Testing a bound from the variance for a quartic double well

A particle on the line has H = −d²/dx² + V with V = x⁴/2 + 2x³ + x² (ħ²/2m = 1). E₀ is its lowest energy. The state ψ = φ = e^(−x²) has mean energy η and variance σ². Let C = η − σ²/4, which is Temple's formula with the gap above φ in the harmonic problem whose lowest state is φ. Prove or refute the claim E₀ ≥ C.

Bounds are rounded outwards (lower ones down, upper ones up), and in the proof C is rounded towards E₀. Percentages come from the rounded numbers as printed.

For ψ = φ = e^(−x²), (H − 1)ψ = (x⁴/2 + 2x³ − 3x² + 1)φ. Averaging over the normalized φ², x is Gaussian with mean 0 and variance 1/4, so ⟨x²⟩ = 1/4, ⟨x³⟩ = 0, ⟨x⁴⟩ = 3/16, ⟨x⁵⟩ = 0, ⟨x⁶⟩ = 15/64, ⟨x⁷⟩ = 0 and ⟨x⁸⟩ = 105/256. Then
  (ψ, (H − 1)ψ) = ⟨x⁴/2 + 2x³ − 3x² + 1⟩ = 3/32 − 3/4 + 1 = 11/32
  ‖(H − 1)ψ‖² = ⟨x⁸/4 + 2x⁷ + x⁶ − 12x⁵ + 10x⁴ + 4x³ − 6x² + 1⟩ = 105/1024 + 15/64 + 15/8 − 3/2 + 1 = 1753/1024
so η = 1 + 11/32 = 43/32 and σ² = 1753/1024 − (11/32)² = 51/32. So C = 43/32 − (51/32)/4 = 121/128 > 0.945. Temple's inequality would need a proof that the rest of the spectrum lies above 43/32 + 4 = 171/32.

Take ψ = φ = e^(−5(x + 5/2)²/4), so that ψ′/φ = −5x/2 − 25/4. Averaging over the normalized φ², x is Gaussian with mean −5/2 and variance 1/5, so ⟨x⟩ = −5/2, ⟨x²⟩ = 129/20, ⟨x³⟩ = −137/8 and ⟨x⁴⟩ = 18673/400. Then
  kinetic = ⟨25x²/4 + 125x/4 + 625/16⟩ = 645/16 − 625/8 + 625/16 = 5/4
  potential = ⟨x⁴/2 + 2x³ + x²⟩ = 18673/800 − 137/4 + 129/20 = −3567/800
and E₀ ≤ 5/4 − 3567/800 = −2567/800 < −3.208. That is less than C, so the claim is false.

A valid lower bound. For real W(x), integrating ‖ψ′ + Wψ‖² by parts gives H = A†A + U, with A = d/dx + W and U = V + W′ − W². As A†A ≥ 0, E₀ ≥ inf U, and a number lies under U if the difference can be written with no negative term. With W = bx² + a, U = (1/2 − b²)x⁴ + 2x³ + (1 − 2ab)x² + 2bx − a², and inf U is largest near a = 1.97 and b = −0.328. For W = 23/12 − x²/3,
  W′ = −2x/3 and W² = x⁴/9 − 23x²/18 + 529/144
  U = 7x⁴/18 + 2x³ + 41x²/18 − 2x/3 − 529/144
  U + 4 = 7x⁴/18 + 2x³ + 41x²/18 − 2x/3 + 47/144 = (7/18)(x² + 18x/7 − 2/5)² + (11/630)(x + 42/11)² + 127/13200 ≥ 0
so E₀ ≥ −4.

So −4.000 ≤ E₀ ≤ −3.208, a gap of 35% of the zero-point energy (2.25). Numerically (uncertified) E₀ ≈ −3.2931. On the same scale the lower bound misses it by 31%, and the upper by 3.8%. C ≈ 0.9453 lies above the numerical E₀ by 188% of that scale. The next level is near 0.145, against η ≈ 1.34.